The head of the 2 ← 0 band of ⁷⁵As³⁴S⁺

For the ¹Σ⁺ state of ⁷⁵As³⁴S⁺, let ρ = r/(1.968 Å) > 0 be the scaled bond length and z = 1 − 1/ρ. At rotational quantum number J, in cm⁻¹,

H_J = 0.1862(−d²/dρ² + J(J + 1)/ρ²) + V, V = 527000z² − 650000z³ − 1210000z⁴ + 760000z⁵ + 52000000z⁶.

The constant B = 0.1862 belongs to the reduced mass 23.372 u. V was fitted to CCSD(T)/def2-TZVPP energies from 1.76 to 2.22 Å (rms error 3 cm⁻¹ about its unrounded minimum) and made to keep a single well outside that range; the rounded numbers define H_J.

Its eigenvalues are E(v, J), v = 0, 1, …. The R branch has lines R(J) = E(2, J + 1) − E(0, J). Find a J at which they stop rising and turn back, and prove it. All claims are about this model, not about experiment.

Bounds, including derived ones, are rounded outwards (lower ones down, upper ones up). Widths come from the rounded bounds, not all of which are printed.

An uncertified grid solution has rotational constants B₀ = 0.185828 and B₂ = 0.184330. With m = J + 1 the lines are then near 1238.92 + 0.370158m − 0.001498m², highest at J ≈ 122.6. The centrifugal term −4Dm³, with D = 0.1862²/527000 = 6.58×10⁻⁸, moves this to 118.8, and the grid's own lines peak at J = 117. A proof needs opposite signs for

R(117) − R(116) = E(2, 118) − E(2, 117) − E(0, 117) + E(0, 116),
R(118) − R(117) = E(2, 119) − E(2, 118) − E(0, 118) + E(0, 117).

Upper bounds alone decide neither. Sharp lower bounds up to v = 2 need a rough one on v = 3. Sturm's theorem gives V ≥ 432000(z − 0.0007)² − 2 on z < 1. This Kratzer potential has the exact levels 432000·0.9993²·(1 − g/n²) − 2, with g = 432000/0.1862 = 2320085.93 and n = v + ½ + √(g + (J + ½)²). Hence E(3, 116) ≥ 4465.4 (n = 1531.131559), E(3, 117) ≥ 4508.1 (n = 1531.208146), E(3, 118) ≥ 4551.2 (n = 1531.285384) and E(3, 119) ≥ 4594.6 (n = 1531.363272).

At J = 118, the 3 functions ρ^(1654 + k) exp(−1640ρ), k = 0, 1, 2, have Ritz values θ = 2908.953, 3520.254, 4127.012, rounded up. The residuals (H − θᵢ)φᵢ of the Ritz vectors have the Gram matrix

G ≈ [76.346, −31.589, 17.732; −31.589, 293.36, −88.873; 17.732, −88.873, 711.63].

The distances to 4551.2 are d = 1642.2, 1030.9, 424.19. Lehmann's lower bounds are the eigenvalues of the matrix form of Temple's formula,

θᵢδᵢⱼ − Gᵢⱼ/√(dᵢdⱼ) ≈ [2908.906, 0.024, −0.021; 0.024, 3519.969, 0.134; −0.021, 0.134, 4125.334],

namely E(0, 118) ≥ 2908.905, E(1, 118) ≥ 3519.969 and E(2, 118) ≥ 4125.334.

The table's first two rows take their upper bounds from ρ^1654 to ρ^1656, times exp(−1640ρ), and each later row adds one power at either end. Widths of enclosures are relative to 2B = 0.3724, the spacing of lines near the band's origin. Bounds that are not printed are kept to 7 decimals. Lehmann's times leave out optimizing the Kratzer potential and the exponents.

lower bounds | width of E(0, 118) | width of E(2, 118) | R(117) − R(116) | R(118) − R(117) | time
Kratzer | 9430% | 35900% | [−169, 169] | [−169, 169] | 200 ms
Lehmann, 3 functions | 13% | 451% | [−1.8, 1.8] | [−1.8, 1.8] | 30 ms
Lehmann, 5 functions | 0.0054% | 431% | [−1.7, 1.7] | [−1.7, 1.7] | 30 ms
Lehmann, 7 functions | 2.7×10⁻⁵% | 0.36% | [−0.0001, 0.0027] | [−0.0034, −0.0006] | 30 ms
Lehmann, 9 functions | 2.7×10⁻⁵% | 0.016% | [0.00124, 0.00137] | [−0.00210, −0.00196] | 40 ms
Lehmann, 11 functions | 2.7×10⁻⁵% | 8.1×10⁻⁵% | [0.0013033, 0.0013040] | [−0.0020294, −0.0020286] | 50 ms

Both signs are first decided with 9 functions. The last row gives

J | E(0, J) | E(2, J + 1) | R(J)
116 | [2822.4305384, 2822.4305385] | [4083.5605163, 4083.5605165] | [1261.1299778, 1261.1299781]
117 | [2865.4904217, 2865.4904218] | [4126.6217032, 4126.6217035] | [1261.1312814, 1261.1312818]
118 | [2908.9109825, 2908.9109826] | [4170.0402350, 4170.0402353] | [1261.1292524, 1261.1292528]

So the R branch of ⁷⁵As³⁴S⁺ turns back at J = 117, about 22.2 cm⁻¹ above the band's origin. The rigid estimate 122.6 is 6 lines too late, and the corrected one, 118.8, is 2 lines too late.

Gaps and ratios use the printed bounds unless stated. Intermediate decimals and uncertified values are each rounded from full precision, but the formula for the lines and both estimates of J use the printed constants.